Weighted clusters for the spin-1/2 Heisenberg model on a partly bond-decorated Cairo pentagonal lattice, J = (1, 1)

Spins 1/2 sit on the infinite Cairo pentagonal lattice with an extra site on each bond of one kind. Its 2D cell has eight sites (A1, A2, B1 to B4, C1, C2), and B4(0,1) is B4 shifted by (0,1) cells. Each cell's twelve bonds form two symmetry classes:
class 1, J₁ = 1: A1–B1, A1–B2, A1–B3, A1–B4(0,1), A2–B1, A2–B2(−1,−1), A2–B3(−1,0), A2–B4 (original bonds, making a connected net)
class 2, J₂ = 1: B1–C1, B2–C1(1,0), B3–C2, B4–C2 (making three-site paths)
H = Σ J Sᵢ·Sⱼ counts each bond once, with ħ = 1. Bound the ground-state energy per site, e.

Bounds are rounded outwards (lower ones down, upper ones up), and a tiny safety margin can shift even round values. Unless stated otherwise, gaps and percentages come from the printed numbers.

Let c₁, c₂ be the means of ⟨S·S⟩ over each class. Then e = c₁ + 0.5 c₂. Adding angular momenta shows 2c₁ + c₂ ≥ −5/4 on a three-arm star (B1, A1, A2, C1). Multiplying by 0.5 gives e ≥ −0.6250.

Any state bounds e from above. These repeat a unit along the given cell vectors, perhaps with commuting or disjoint gates on top, so that interval arithmetic can evaluate them on the infinite lattice.
optimized unit | repeated by | e ≤
eight unentangled spins | (1,0) (0,1) | −0.375 + 10⁻⁶
eight spins with 12 commuting gates exp(−iθSᶻSᶻ), one a bond, in local axes | (1,0) (0,1) | −0.5168
one 16-site cluster | (1,0) (0,2) | −0.5031
one 16-site cluster joined by four 4-site gates | (1,0) (0,2) | −0.5345

For Anderson's cluster bound, spread one cell's total couplings, 8 for c₁ and 4 for c₂, over the matching terms in a cluster, to make an operator W. Averaged over its symmetry copies, ⟨W⟩ = 8e in the ground state, so e ≥ λ/8 for its lowest eigenvalue λ. The weights can be tuned, and other terms added with weights that cancel over equivalent places, since neither changes that average. These are five of 46 clusters tried with tuned weights, each the best trade-off of bound and simplicity in its size range, except V, picked as a weaker contrast:
I, B1 with its three neighbours: B1, C1, A1, A2
II, a class-1 bond with its five neighbours and one further site: A1, B1, C1, B3, B4(0,1), A2, B2, B2(−1,0)
III, B1 with its three neighbours and seven further sites: B1, C1, B2(−1,0), A1, A2, B3(−1,0), B4(0,1), B3, B4, B2, B2(−1,−1)
IV, B1 with its three neighbours and eight further sites: B1, C1, B2(−1,0), A1, A2, B3, B4, C2, B3(−1,0), B4(0,1), B2, B2(−1,−1)
V, A1 with its four neighbours and eight further sites: A1, B1, B2, B3, B4(0,1), C1, C2, C1(1,0), C2(0,1), A2, A2(1,0), A2(0,1), A2(1,1)

The table has certified lower bounds on e, with the number of free weights in brackets. The gap is from a row's best bound to the best trial state's energy, relative to that energy's magnitude, 0.5345.
cluster | sites | bonds by class | equal weights | tuned weights | added pair terms | added four-site terms | gap | seconds
I | 4 | 2+1 | −0.6251 | none free | none free | none free | 17% | <0.1
II | 8 | 5+2 | −0.6385 | −0.5948 (5) | −0.5794 (13) | −0.5788 (30) | 8.3% | 0.2
III | 11 | 8+2 | −0.6056 | −0.5797 (4) | −0.5644 (13) | −0.5618 (56) | 5.1% | 2
IV | 12 | 8+4 | −0.5931 | −0.5749 (5) | −0.5628 (18) | not run | 5.3% | 0.7
V | 13 | 8+4 | −0.6002 | −0.5821 (1) | −0.5712 (3) | not run | 6.9% | 2
On III, tuned weights close 36% of the gap from −0.6056, added pair terms 22% and added four-site terms 3.7%. The 11 sites of III beat the 13 of V by 0.0094.

Number the sites of IV from 1 to 12. Each row's terms share its weight evenly.
for | terms | equal weight | mean in a ground state of that W | tuned weight
c₁ | 1–4, 1–5 | 2 | −0.298 | 3.7
c₁ | 4–6, 5–7 | 2 | −0.302 | 1.7
c₁ | 4–10, 5–9 | 2 | −0.411 | 1.3
c₁ | 4–11, 5–12 | 2 | −0.411 | 1.3
c₂ | 1–2 | 1 | −0.331 | 2.2
c₂ | 2–3 | 1 | −0.619 | 0.8
c₂ | 6–8, 7–8 | 2 | −0.475 | 1
Equal weights let c₂ be −0.619 on 2–3 but −0.331 on the equivalent 1–2. Tuning gives these two terms the weights 0.80 and 2.2, and both means become −0.459 in a mixture of the tuned W's lowest states. For total Sᶻ = 0, 1, 2, 3, 4, W's lowest levels are −4.5993, −4.5993, −4.5993, −4.0120, −2.7664, and no other sector goes below the least of them. With these rounded weights, interval Cholesky factorization proves W ≥ −4.5994, so e ≥ −0.5750. The table's −0.5749 comes from a separate certificate, with the weights tuned to seven decimals.

That optimum still tells apart operators that the lattice makes equivalent. Added terms equalize the sets (a), (b) and (c) in turn, each the best of up to four tried, using six of the 13 further free weights.
set | added terms | mean just before its turn | weight
(a) | S·S on 1–6, 1–7 | 0.165 | −0.62
(a) | S·S on 1–9, 1–10 | 0.174 | −0.82
(a) | S·S on 3–9, 3–10 | 0.209 | 0.33
(a) | S·S on 6–11, 7–12 | 0.213 | 0.56
(a) | S·S on 9–12, 10–11 | 0.250 | 0.55
(b) | S·S on 1–11, 1–12 | 0.167 | −0.7
(b) | S·S on 6–10, 7–9 | 0.216 | 0.7
(c) | S·S on 3–11, 3–12 | 0.194 | 0.28
(c) | S·S on 6–9, 7–10 | 0.155 | −0.28
The seven earlier weights are now 3.82, 1.46, 1.36, 1.36, 2.71, 0.93, 0.36. With this rounding, W ≥ −4.5118, so e ≥ −0.5640, a gain of 0.011. With unrounded weights, the three steps bring 71%, 22% and 7% of the gain. The table's −0.5628 comes from a separate certificate, with all 18 free weights tuned to seven decimals.

The best lower bound is the table's entry for III with added four-site terms, whose certificate isn't printed. So −0.5618 ≤ e ≤ −0.5345, which is 0.1595 to 0.1868 below the unentangled state's −0.375. Quantum Monte Carlo on 800 sites at temperature 1/40 gives an uncertified −0.5408 ± 0.0001, 77% of the way from the lower bound to the upper.
uncertified mean | optimum of cluster III | best trial state | difference × coefficient in e
c₁ | −0.3353 | −0.3192 | 0.0161
c₂ | −0.4529 | −0.4305 | 0.0112
The last column adds up to 0.0273, which is cluster III's gap.

Retuning cluster IV, without added terms, at other values of J₂ gives these bounds, beside its uncertified means:
J₂ | e ≥ | c₁ | c₂
0.25 | −0.4128 | −0.36 | −0.39
0.5 | −0.4639 | −0.36 | −0.42
0.75 | −0.5183 | −0.35 | −0.45
1.25 | −0.6328 | −0.34 | −0.47
1.5 | −0.6918 | −0.34 | −0.47
2 | −0.8117 | −0.33 | −0.48
Used as a trial state at another J₂, the original ground state has energy e + (0.5 c₂)(J₂ − 1), which can't be below that row's bound. Since e ≤ −0.5345, J₂ = 2 gives c₂ ≥ (−0.8117 + 0.5345)/0.5 ≥ −0.555 and J₂ = 0.25 gives c₂ ≤ (−0.4128 + 0.5345)/(−0.375) ≤ −0.324.